Whole electrons as constraints: fluoramine (H₂NF) as the N–F bond stretches, (6e, 6o)

The model geometry is Cs, with these bond lengths in Å: N–F 1.40; each N–H 1.03. Angles: H1–N–H2 104°, H1–N–F 103°. From there N–F is set to r = 1.4, 2.8, 3.5 and 4.5 Å, the pieces moving rigidly. At each point H is the Coulomb Hamiltonian of 6 electrons in the 6 active orbitals of a ¹A′ CASSCF/cc-pVDZ solution, with 6 inner orbitals (5 a′, 1 a″) kept full. This finite model is defined by its integrals in double precision, and its lower bounds say nothing about the continuum.

The active orbitals are rotated to diagonalize their Löwdin population on one side of the bond, A (N, H1 and H2), assigned to A if that exceeds ½, and made natural within each side. At 4.5 Å, A has orbitals 1, 2, 3, 4 and 5 of these (Cs labels):
1 (a′): σ(N–H); N 2p 53%, H 1s 35%
2 (a″): σ(N–H); N 2p 59%, H 1s 40%
3 (a′): N 2p
4 (a′): σ*(N–H); H 1s 55%, N 2p 20%
5 (a″): σ*(N–H); H 1s 58%, N 2p 37%
6 (a′): F 2p

E(r) is H's lowest singlet eigenvalue, in millihartree (mEh) from −155.060 hartree, and the stretching energy is E(4.5 Å) − E(1.4 Å). Do the density-matrix lower bounds share out fractions of an electron, and what does it buy to forbid that?

Energy bounds are rounded outwards (lower ones down, upper ones up). The gaps and percentages that follow come from the printed numbers.

⟨H⟩ is linear in the one- and two-electron density matrices (the moments), so its minimum under conditions that every state obeys is a lower bound, here certified in interval arithmetic. The minimizing moments are called the optimum. With annihilators a, occupations n = a†a and their total N, ⟨B†B⟩ ≥ 0 for any linear combination B of monomials aa (D), a†a† (Q) or a†a (G). For aaa (T1) or a†aa (T2), the three-electron terms cancel in ⟨B†B + BB†⟩ ≥ 0. The moments are spin-invariant, and obey the sum rules ⟨X(N − 6)⟩ = ⟨XS_z⟩ = 0 for X = 1 or a†a.

A count K, meaning a sum of occupations with integer coefficients, has integer eigenvalues, so ⟨(K − j)(K − j − 1)⟩ ≥ 0 for every whole j. This cut is linear in the moments. It says that if ⟨K⟩ has the fractional part f, then K's variance is at least f(1 − f), where G only asks for 0.

Full CI gives a numerically exact trial state Ψ, and a stretching energy of 78.78 mEh. Each lower bound below is followed by its gap to the trial energy, as a share of that. N_A counts the active electrons on A, and is listed by its mean and variance (rounded and uncertified).
r | E ≤ | N_A in Ψ | E ≥ by DQG | its N_A | E ≥ by DQG+T1+T2 | its N_A
1.4 Å | −0.049 | 4.759, 0.340 | −4.94 (6.2%) | 4.760, 0.337 | −0.192 (0.18%) | 4.759, 0.340
2.8 Å | 75.501 | 4.993, 0.010 | 69.64 (7.4%) | 4.993, 0.010 | 75.408 (0.12%) | 4.993, 0.010
3.5 Å | 78.151 | 5.000, 0.001 | 72.39 (7.3%) | 5.000, 0.001 | 78.078 (0.093%) | 5.000, 0.001
4.5 Å | 78.731 | 5.000, 0.000 | 72.99 (7.3%) | 5.000, 0.000 | 78.662 (0.088%) | 5.000, 0.000
At 4.5 Å neither optimum clearly breaks the cut for N_A, but other counts can still be too sharp.

At 4.5 Å, Ψ has the leading weights |221001⟩ 0.975, |111111⟩ 0.0093, |201021⟩ 0.0056, |021201⟩ 0.0051 (digits are occupations), and the mean occupations 1.98, 1.98, 1.00, 0.02, 0.02, 1.00. The DQG optimum has 1.97, 1.97, 1.00, 0.03, 0.03, 1.00. A search over coefficients 0 and ±1 now adds, at first one at a time, cuts that are violated by over 0.001 (n with no arrow counts both spins). Each line describes the optimum under the cuts above it, only the first few are shown, and a sum marked ≈ was taken before rounding. From DQG, each line's cut is the best of up to six tried.

From DQG, where E ≥ 72.99:
K = n₁ + n₄ + n₆↑ − n₃↓ − n₅↑ has the mean 1.9865 and the variance 0.0105, below 0.9865×0.0135 = 0.0133 (in Ψ, 1.9900 and 0.0239). Imposing ⟨(K − 1)(K − 2)⟩ ≥ 0 gives E ≥ 73.03, with 0.7% of the gap closed.
K = n₁↑ + n₂↑ + n₃↓ + n₆↓ − n₂↓ − n₃↑ − n₆↑ has the mean 0.9864 and the variance 0.0115, below 0.9864×0.0136 = 0.0134 (in Ψ, 0.9885 and 0.0285). Imposing ⟨K(K − 1)⟩ ≥ 0 gives E ≥ 73.07, with 1.4% of the gap closed so far.

At 2.8 Å, the orbitals are 1 [σ(N–H), a′], 2 [σ(N–H), a″], 3 [N 2p, a′], 4 [σ*(N–H), a′], 5 [σ*(N–H), a″] and 6 [F 2p, a′], with the first 5 on A. Ψ has the leading weights |221001⟩ 0.965, |111111⟩ 0.0092, |220002⟩ 0.0078, |201021⟩ 0.0056, and the mean occupations 1.98, 1.98, 0.99, 0.02, 0.02, 1.01. The DQG optimum has 1.97, 1.97, 0.99, 0.03, 0.03, 1.01.

From DQG, where E ≥ 69.64:
K = n₁ + n₂↑ + n₄ has the mean 2.9862 and the variance 0.0116, below 0.9862×0.0138 = 0.0136 (in Ψ, 2.9889 and 0.0147). Imposing ⟨(K − 2)(K − 3)⟩ ≥ 0 gives E ≥ 69.68, with 0.7% of the gap closed.
K = n₁↑ + n₃↑ + n₆↑ has the mean 1.9862 and the variance 0.0125, below 0.9862×0.0138 = 0.0136 (in Ψ, 1.9886 and 0.0121). Imposing ⟨(K − 1)(K − 2)⟩ ≥ 0 gives E ≥ 69.72, with 1.4% of the gap closed so far.

The lower bounds after up to 12 such cuts each, with the share of each gap that the cut for N_A alone closes, and that all of them close (– if the search found none violated by over 0.001 at the start, or there was no gap):
r | DQG and cuts | N_A alone | all cuts | DQG+T1+T2 and cuts | N_A alone | all cuts
1.4 Å | −4.85 (6.1%) | – | 1.8% | −0.192 (0.18%) | – | –
2.8 Å | 69.72 (7.3%) | – | 1.4% | 75.408 (0.12%) | – | –
3.5 Å | 72.48 (7.2%) | – | 1.6% | 78.078 (0.093%) | – | –
4.5 Å | 73.09 (7.2%) | – | 1.7% | 78.662 (0.088%) | – | –

At 4.5 Å, DQG with cuts (2.5 s, the whole search included) is still looser than DQG+T1+T2 without (0.6 s). In this orbital space the stretching energy is at least 72.99 − (−0.049) = 73.039 mEh by DQG, and at least 78.662 − (−0.049) = 78.711 by DQG+T1+T2.